Two-electron density-matrix bounds for H₂NAlH with Al–N at 2.6 Å, (7e, 7o)

The model geometry is planar Cs, with these bond lengths in Å: Al–N 1.78; N–H1 1.01; N–H2 1.01; Al–H3 1.61. Angles: H1–N–Al 125°, H2–N–Al 124°, H3–Al–N 116°. Dihedral: H1–N–Al–H3 180°. From there Al–N is set to 2.6 Å, the pieces moving rigidly. H is the Coulomb Hamiltonian of 7 electrons in the 7 natural orbitals of a ²A′ CASSCF/cc-pVDZ solution, with 8 inner orbitals (7 a′, 1 a″) kept full. This finite model is defined by its integrals in double precision, and its lower bounds say nothing about the continuum.

Orbitals (Cs labels; main atomic weights; outer means beyond the valence shells):
1 (a′): σ(N–H2); N 2p 42%, H2 1s 38%
2 (a″): N 2pπ
3 (a′): σ(Al–N); N 2p 52%, N 2s 17%
4 (a′): on Al; Al 3p 49%, Al 3s 39%
5 (a′): σ*(Al–N); Al 3p 52%, N 2p 17%, non-valence 20%
6 (a″): partly outer N p
7 (a′): σ*(N–H2); H2 1s 55%, N 2p 27%

The determinant Φ with occupations |2221000⟩ and unpaired spins up lies at −297.9933 hartree. E is H's lowest doublet eigenvalue, in millihartree (mEh) from there, and −E will be called the correlation energy. How closely does each positivity condition bound E, and what does it forbid?

Energy bounds are rounded outwards (lower ones down, upper ones up). The gaps and percentages that follow come from the printed numbers, and are rounded down where marked ≥.

⟨H⟩ is linear in the one- and two-electron density matrices (the moments), so its minimum under conditions that every state obeys is a lower bound, here certified in interval arithmetic. The minimizing moments are called the optimum. With annihilators a, occupations n = a†a and their total N, ⟨B†B⟩ ≥ 0 for any linear combination B of monomials aa (D), a†a† (Q) or a†a (G). For aaa (T1) or a†aa (T2), the three-electron terms cancel in ⟨B†B + BB†⟩ ≥ 0. With S_z = S = 1/2, the sum rules are ⟨X(N↑ − 4)⟩ = ⟨X(N↓ − 3)⟩ = ⟨XS₊⟩ = 0 for X = 1 or a†a. They fix 6 ↑↑, 12 ↑↓ and 3 ↓↓ electron pairs, and 3, 12 and 6 hole pairs. The 923 distinct moments fill blocks of these sizes.
operators | A′ | A″
D, Q, ΔS_z = 0 | 29 | 20
D, Q, ΔS_z = ±1 | 11 | 10
G, ΔS_z = 0 | 58 | 40
G, ΔS_z = ±1 | 29 | 20
T1, ΔS_z = ±1/2 | 75 | 72
T1, ΔS_z = ±3/2 | 15 | 20
T2, ΔS_z = ±1/2 | 260 | 230
T2, ΔS_z = ±3/2 | 75 | 72

H couples Φ by V = 140 mEh to a function with occupations |2201200⟩ that lies Δ = 1129 above it, so those two alone reach about Δ/2 − √(V² + Δ²/4) = −17. Full CI (404 ²A′ functions) gives a state Ψ with the leading weights |2221000⟩ 0.949, |2201200⟩ 0.011, |2111110⟩ 0.010, |2021020⟩ 0.0064, |0221002⟩ 0.0060, |1121011⟩ 0.0047 and occupations 1.978, 1.966, 1.954, 1.003, 0.044, 0.033, 0.023. Ψ proves E ≤ −90.566 and is numerically exact, so a lower bound's gap to that is its own slack. Among cheaper upper bounds, CISD (89 functions) gives −86.1, CISDT (239 functions) gives −86.6 and CISDTQ (361 functions) gives −90.506, with excitations counted by orbital occupations.

In the ladder, Pauli caps each spin orbital at one electron. An eigenvalue is the least value of a condition's mean square over B with coefficients of norm 1, and the last column has those below −10⁻⁵ of the next two conditions, at each optimum.
conditions | E ≥ | gap | gap over −E | seconds | eigenvalues
D | −2955 | 2864.434 | 3163% | 0.8 | Q −2.5, G −8.9
D+Pauli | −2060 | 1969.434 | 2175% | 0.7 | Q −0.99, G −3.7
DQ | −546 | 455.434 | 503% | 0.6 | G −1.1, T1 −0.30
DG | −99.06 | 8.494 | 9.4% | 1.2 | Q −0.030, T1 −0.028
DQG | −95.60 | 5.034 | 5.6% | 1.4 | T1 −0.0055, T2 −0.0070
DQG+T1 | −92.59 | 2.024 | 2.2% | 2.2 | T2 −0.0012
DQG+T2 | −90.916 | 0.350 | 0.39% | 16 | T1 −0.00004
DQG+T1+T2 | −90.911 | 0.345 | 0.38% | 16 | –

D alone lets orbital 1 [σ(N–H2)] hold 2.93 electrons, and Pauli closes 31% of the D gap.

The D+Pauli optimum violates Q, for example on orbital 1 [σ(N–H2)]. For B = a†₁↑a†₁↓, B†B = (1−n₁↑)(1−n₁↓) = 1 − n₁↑ − n₁↓ + n₁↑n₁↓ has the mean 0.007 in Ψ, but −0.877 in that optimum. In all, Q closes 77% of the D+Pauli gap. Imposing this inequality alone gives E ≥ −1903, or 10% of the gain from Q.

The DQ optimum violates G, for example on orbitals 1 [σ(N–H2)], 4 [on Al] and 7 [σ*(N–H2)]. Take B₁ = a†₄↑a₁↓ and B₂ = a†₄↑a₇↓.
rounded mean of | Ψ | DQ
B₁†B₁ = n₁↓(1−n₄↑) = n₁↓ − n₁↓n₄↑ | 0.002 | 0.034
B₂†B₂ = (1−n₄↑)n₇↓ = n₇↓ − n₄↑n₇↓ | 0.000 | 0.018
B₁†B₂ = (1 − n₄↑)a†₁↓a₇↓ | 0.000 | −0.176
In the last column the cross term's size exceeds the Cauchy–Schwarz limit √(0.034×0.018) = 0.025. For B = B₁ + B₂, ⟨B†B⟩ = 0.034 + 0.018 − 2×0.176 = −0.300, against 0.002 in Ψ. In all, G closes 99% of the DQ gap. Imposing this 2×2 block alone gives E ≥ −541, or 1.1% of the gain from G. All of G on these 3 orbitals gives E ≥ −528, or 4.0% of that gain.

The DG optimum violates Q, for example on orbitals 2 [N 2pπ] and 6 [partly outer N p]. Take B₁ = a†₆↑a†₆↓ and B₂ = a†₂↑a†₂↓.
rounded mean of | Ψ | DG
B₁†B₁ = (1−n₆↑)(1−n₆↓) = 1 − n₆↑ − n₆↓ + n₆↑n₆↓ | 0.975 | 0.974
B₂†B₂ = (1−n₂↑)(1−n₂↓) = 1 − n₂↑ − n₂↓ + n₂↑n₂↓ | 0.008 | 0.004
B₁†B₂ = a₆↓a₆↑a†₂↑a†₂↓ = a†₂↑a†₂↓a₆↓a₆↑ | −0.082 | −0.095
In the last column the cross term's size exceeds the Cauchy–Schwarz limit √(0.974×0.004) = 0.062. For B = B₁ + 8B₂, ⟨B†B⟩ = 0.974 + 64×0.004 − 16×0.095 = −0.290, against 0.175 in Ψ. In all, Q closes 41% of the DG gap. Imposing this 2×2 block alone gives E ≥ −98.79, or 7.8% of the gain from Q. All of Q on these 2 orbitals gives E ≥ −98.78, or 8.1% of that gain.

The DQG optimum violates T1, for example on orbitals 1 [σ(N–H2)], 2 [N 2pπ] and 7 [σ*(N–H2)]. For B = a₇↓a₂↓a₁↓ (braces are anticommutators), {B†, B} = n₁↓n₂↓n₇↓ + (1−n₁↓)(1−n₂↓)(1−n₇↓) = 1 − n₁↓ − n₂↓ − n₇↓ + n₁↓n₂↓ + n₁↓n₇↓ + n₂↓n₇↓ has the mean 0.0004 in Ψ, but −0.0020 in that optimum. In all, T1 closes 60% of the DQG gap. Imposing this inequality alone gives E ≥ −95.53, or 2.3% of the gain from T1. All of T1 on these 3 orbitals gives E ≥ −95.39, or 7.0% of that gain.

The DQG optimum violates T2, for example on orbitals 1 [σ(N–H2)], 3 [σ(Al–N)], 5 [σ*(Al–N)] and 7 [σ*(N–H2)]. Take B₁ = a†₇↓a₇↑a₃↓ and B₂ = a†₅↑a₇↑a₁↑.
rounded mean of | Ψ | DQG
{B₁†, B₁} = n₃↓n₇↑(1−n₇↓) + (1−n₃↓)(1−n₇↑)n₇↓ = n₇↓ + n₃↓n₇↑ − n₃↓n₇↓ − n₇↑n₇↓ | 0.0039 | 0.0029
{B₂†, B₂} = n₁↑(1−n₅↑)n₇↑ + (1−n₁↑)n₅↑(1−n₇↑) | 0.0012 | −0.0003
{B₁†, B₂} = −[n₇↑ + (1−n₇↑)]a†₃↓a†₅↑a₇↓a₁↑ = −a†₃↓a†₅↑a₇↓a₁↑ | 0.0004 | 0.0034
The last column's −0.0003 for B₂ is already impossible, and the cross term makes it worse. For B = B₁ − B₂, ⟨B†B + BB†⟩ = 0.0029 − 0.0003 − 2×0.0034 = −0.0042, against 0.0043 in Ψ. In all, T2 closes 93% of the DQG gap. Imposing this 2×2 block alone gives E ≥ −95.54, or 1.3% of the gain from T2. All of T2 on these 4 orbitals gives E ≥ −94.82, or 17% of that gain.

The DQG+T1 optimum violates T2, for example on orbitals 1 [σ(N–H2)], 2 [N 2pπ], 3 [σ(Al–N)], 5 [σ*(Al–N)], 6 [partly outer N p] and 7 [σ*(N–H2)]. Take B₁ = a†₅↑a₆↓a₃↓, B₂ = a†₇↑a₆↓a₁↓, B₃ = a†₃↑a₃↓a₂↓ and B₄ = a†₁↑a₂↓a₁↓, with {B₁†, B₄} = {B₂†, B₃} = 0.
rounded mean of | Ψ | DQG+T1
{B₁†, B₁} = n₃↓(1−n₅↑)n₆↓ + (1−n₃↓)n₅↑(1−n₆↓) = n₅↑ − n₃↓n₅↑ + n₃↓n₆↓ − n₅↑n₆↓ | 0.024082 | 0.025693
{B₂†, B₂} = n₁↓n₆↓(1−n₇↑) + (1−n₁↓)(1−n₆↓)n₇↑ | 0.019641 | 0.020507
{B₃†, B₃} = n₂↓(1−n₃↑)n₃↓ + (1−n₂↓)n₃↑(1−n₃↓) | 0.004824 | 0.004769
{B₄†, B₄} = (1−n₁↑)n₁↓n₂↓ + n₁↑(1−n₁↓)(1−n₂↓) | 0.003087 | 0.002872
{B₁†, B₂} = −[n₆↓ + (1−n₆↓)]a†₃↓a†₇↑a₅↑a₁↓ = −a†₃↓a†₇↑a₅↑a₁↓ | −0.002404 | −0.002852
{B₁†, B₃} = −[n₃↓ + (1−n₃↓)]a†₃↑a†₆↓a₅↑a₂↓ = −a†₃↑a†₆↓a₅↑a₂↓ | −0.009079 | −0.009771
{B₂†, B₄} = [n₁↓ + (1−n₁↓)]a†₁↑a†₆↓a₇↑a₂↓ = a†₁↑a†₆↓a₇↑a₂↓ | −0.006664 | −0.006945
{B₃†, B₄} = −[n₂↓ + (1−n₂↓)]a†₁↑a†₃↓a₃↑a₁↓ = −a†₁↑a†₃↓a₃↑a₁↓ | 0.000826 | 0.001107
For B = 2B₁ − 3B₂ + 6B₃ − 9B₄, the last column gives ⟨B†B + BB†⟩ = 4×0.025693 + 9×0.020507 + 36×0.004769 + 81×0.002872 + 12×0.002852 − 24×0.009771 − 54×0.006945 − 108×0.001107 = −0.003215, against 0.058696 in Ψ. In all, T2 closes 83% of the DQG+T1 gap. Imposing this 4×4 block alone gains next to nothing. All of T2 on these 6 orbitals gives E ≥ −92.371, or 13% of the gain from T2.

The optima's moments, here and above, are uncertified. In this selection, n with no arrow counts both spins, and S is an orbital's spin.
rounded mean of | Ψ | DQG+T1+T2 | DQG+T1 | DQG | DQ
n₁ | 1.978 | 1.978 | 1.977 | 1.976 | 1.712
n₂ | 1.966 | 1.966 | 1.962 | 1.959 | 1.562
n₃ | 1.954 | 1.953 | 1.952 | 1.949 | 1.640
n₄ | 1.003 | 1.003 | 1.004 | 1.006 | 1.172
n₅ | 0.044 | 0.044 | 0.046 | 0.049 | 0.374
n₆ | 0.033 | 0.033 | 0.034 | 0.036 | 0.245
n₇ | 0.023 | 0.023 | 0.024 | 0.025 | 0.296
a†₅↑a†₅↓a₃↓a₃↑ | −0.103 | −0.103 | −0.105 | −0.110 | −0.218
a†₆↑a†₆↓a₂↓a₂↑ | −0.082 | −0.083 | −0.085 | −0.083 | −0.266
a†₇↑a†₇↓a₁↓a₁↑ | −0.079 | −0.080 | −0.081 | −0.087 | −0.167
S₂·S₆ | −0.011 | −0.011 | −0.011 | −0.012 | −0.004
S₃·S₅ | −0.008 | −0.008 | −0.008 | −0.007 | 0.026

So −90.911 ≤ E ≤ −90.566. CISD provably holds at least 86.1/95.60 ≥ 90.0% of the correlation energy by DQG, and 86.1/90.911 ≥ 94.7% by DQG+T1+T2.